Be³⁺ in an anisotropic trap, m = 2: finding a lower bound with a short, complete proof

An electron moves at distance r from a charge 4 fixed at the origin, and at distance ρ from the z axis. A harmonic trap centred on the origin has frequency 4 along z and 10 across. E is the lowest level with angular momentum 2 about the z axis. In atomic units
  H = −∇²/2 + V, with V = −4/r + 50ρ² + 8z².
A large variational calculation gives a computed E, which guides the searches but is not used in the proofs. The task is to prove a lower bound without a basis set, and to find an upper bound.

The configurations are 0 ≤ ρ ≤ r, and V = −4/r + 8r² + 42ρ². The lowest state is unique and has no nodes beyond those that its symmetry forces, so it is χ times a function of r and ρ, where χ = (x + iy)². As ∇²χ = 0, ∇²(χf) = χΔf, where Δf = ∇²f + 2∇χ·∇f/χ. Then
  |∇r|² = 1, |∇ρ|² = 1, ∇r·∇ρ = ρ/r, Δr = 6/r, Δρ = 5/ρ.

The local energy of φ = χ exp(−S) is
  W = Hφ/φ = V + ΔS/2 − |∇S|²/2.
For any state ψ of this form, integration by parts gives ⟨ψ|H − W|ψ⟩ = ∫|∇ψ − ψ∇φ/φ|²/2 ≥ 0, so E ≥ inf W (Barta's inequality). Here S must be finite inside the region. It may have cusps, but no kink across a surface, which would add a delta function to W. To be checked by hand, the proof must be short, so allow at most 25 terms in the numerator of W minus a constant, as one fraction in r and ρ. Limits are for ε → 0⁺. Proved bounds are rounded outwards.

A beam search adds simple terms to S one at a time, within that limit, with constants sized from the variational calculation. At each step it keeps up to three forms of S, judged by their gap to the computed E and the length of the numerator, and in all it tries about 210. The steps below retrace the start of the winning form, and show in hindsight that all but the last fall short of the final bound. Each new term is compared with others that are picked afterwards, from those that do clearly worse, or from the best few of those that are too long for the search.

Start with S = αr, for which
  W = (3α − 4)/r − α²/2 + 8r² + 42ρ².
A search over simple configurations finds one that bounds inf W from above.
  At r = 0.6, ρ = 0.2 (at 19° to the axis), W is W₁ = −α²/2 + 5α − 158/75.
So inf W ≤ W₁ = 1559/150 − (α − 5)²/2. Whatever the coefficients, that is at most 11.

Some candidates for a term βf, with all the coefficients optimized (computed):
  f | terms in the numerator | best β | inf W
  r²/(1 + r) | 13 | 3.7 | 7.8
  ρ⁴/r³ | 9 | no gain (meaning under about 1% of what is left to gain)
  ρ⁴/(r³(1 + r)) | 26 | no gain
  ln(0.2 + r²) | 10 | −2.6 | 8.6
  ρ² | 5 | 2.6 | 22.5
Another candidate within the limit, rρ²/(0.3 + r), does better at this step. But the winning form has f = ρ², for which Δf = 12, so that S = αr + βρ² and
  W = (3α − 4)/r + 6β − α²/2 − 2αβρ²/r + 8r² + 2(21 − β²)ρ².
A search over simple configurations finds a few that bound inf W from above.
  At r = 0.5, ρ = 0.4 (at 53° to the axis), W is W₁ = −α²/2 − 16αβ/25 − 8β²/25 + 6α + 6β + 18/25.
  At r = 0.4, ρ = 0.4 (perpendicular to the axis), W is W₂ = −α²/2 − 4αβ/5 − 8β²/25 + 15α/2 + 6β − 2.
  At r = 0.6, ρ = 0.6 (perpendicular to the axis), W is W₃ = −α²/2 − 6αβ/5 − 18β²/25 + 5α + 6β + 34/3.
So inf W ≤ W₁/5 + W₂/5 + 3W₃/5 = −α²/2 − 126αβ/125 − 14β²/25 + 57α/10 + 6β + 818/125, which is concave. Whatever the coefficients, that is at most 23.2.

Some candidates for a term γf, with all the coefficients optimized (computed):
  f | terms in the numerator | best γ | inf W
  ρ⁴/(0.3 + r)³ | 36 | −1.8 | 23.34
  ρ⁴/(0.3 + r)⁴ | 42 | −1.2 | 23.60
  ρ⁴/r³ | 12 | −0.35 | 23.47
  ρ²/(0.5 + ρ²) | 17 | −0.53 | 23.09
  r² | 6 | 1.8 | 24.22
The winning form has f = r², for which Δf = 14, so that S = αr + βρ² + γr².
The winning form has one more term, ρ²/(1 + r), which raises inf W to about 24.603 (computed). But no short proof is found beyond this step, so stop here.
This step's optimum has α ≈ 1.33, β ≈ 2.65 and γ ≈ 1.76. To leave room to round the coefficients, aim for E ≥ 24.2.

Round the coefficients to fractions one at a time, optimizing the rest again. Repeat with larger denominators, and keep the shortest proof found. With S = 4r/3 + 53ρ²/20 + 53r²/30,
  ∂S/∂r = 4/3 + 53r/15
  ∂S/∂ρ = 53ρ/10
  ΔS = 8/r + 848/15
Multiply W − 24.2 by D = 1800r, which is positive, one part at a time:
  D(V − 24.2) = −7200 − 43560r + 14400r³ + 75600rρ²
  DΔS/2 = 7200 + 50880r
  D|∇S|²/2 = 4r(20 + 53r)² + 636ρ²(20 + 53r) + 25281rρ²
    = 1600r + 8480r² + 12720ρ² + 11236r³ + 58989rρ²
  N = D(W − 24.2) = 5720r − 8480r² − 12720ρ² + 3164r³ + 16611rρ²
Put ρ = rv, with r ≥ 0 and 0 ≤ v ≤ 1. Then
  N = rN₁
  N₁ = 5720 − 8480r + 3164r² − 12720rv² + 16611r²v²
    Its terms come closest to cancelling near r = 0.54, v² = 1, so try simple squares, including some that are small there, and choose among them by linear programming:
    = 160v²(5 − 9r)² + 330(1 − v²)(4 − 3r)² + 1700v²(1 − 2r)² + 140(1 − v²)(3 − 2r)²/3 + 20 + 22r²/3 + 23r²v²/3
In the final forms, every term is a product of squares and of factors that are nonnegative in the allowed ranges, so W ≥ 24.2 everywhere, and E ≥ 24.2.

For an upper bound, try ψ = χP exp(−S), with S = αr and P a polynomial. With the parameters optimized (computed), a constant polynomial gives 26.965. Add up to three more terms, one at a time, for as long as each closes at least 5% of the gap to the computed E and leaves the working short.
For the first of them, eight candidates are tried. The best, and a few of those that do clearly worse, would give:
  ρ⁴: 26.326
  r³: 25.270
  r⁴: 25.344
  rρ²: 26.116
  r: 25.609
Keep r³.
The other seven are tried for the next term, and are listed in the same way:
  ρ⁴: 24.837
  ρ²: 25.196
  r²: 25.252
  rρ²: 25.032
Keep ρ⁴.
The other six are tried for the next term, and are listed in the same way:
  r⁴: 24.823
  rρ²: 24.836
  r: 24.829
  ρ²: 24.830
  r²: 24.826
Keep r⁴.

Take S = 10r and P = 1 + 110r³ − 67ρ⁴ − 22r⁴. By the variational principle E ≤ ⟨WP² + |∇P|²/2⟩/⟨P²⟩, where ⟨X⟩ is the mean of X with weight |χ|² exp(−2S). Here
  W = V + ΔS/2 − |∇S|²/2 = 26/r − 50 + 8r² + 42ρ²
  P² = 1 + 220r³ − 44r⁴ − 134ρ⁴ + 12100r⁶ − 4840r⁷ − 14740r³ρ⁴ + 484r⁸ + 2948r⁴ρ⁴ + 4489ρ⁸
  |∇P|²/2 = 54450r⁴ − 29040r⁵ − 88440rρ⁴ + 3872r⁶ + 23584r²ρ⁴ + 35912ρ⁶
Averaged over directions with weight |χ|², ρ² → 6r²/7, ρ⁴ → 16r⁴/21, ρ⁶ → 160r⁶/231, ρ⁸ → 640r⁸/1001 and ρ¹⁰ → 256r¹⁰/429. The radial integral has the weight r⁶, with r from 0 to ∞. Every integrand is then a polynomial times an exponential, and ∫rⁿ exp(−kr) = n!/kⁿ⁺¹.
With the exact means, ⟨P²⟩ ≈ 53.9406 and ⟨WP² + |∇P|²/2⟩ ≈ 1339.13, which proves E ≤ 24.827.

Together, 24.2 ≤ E ≤ 24.827, a window of 0.627.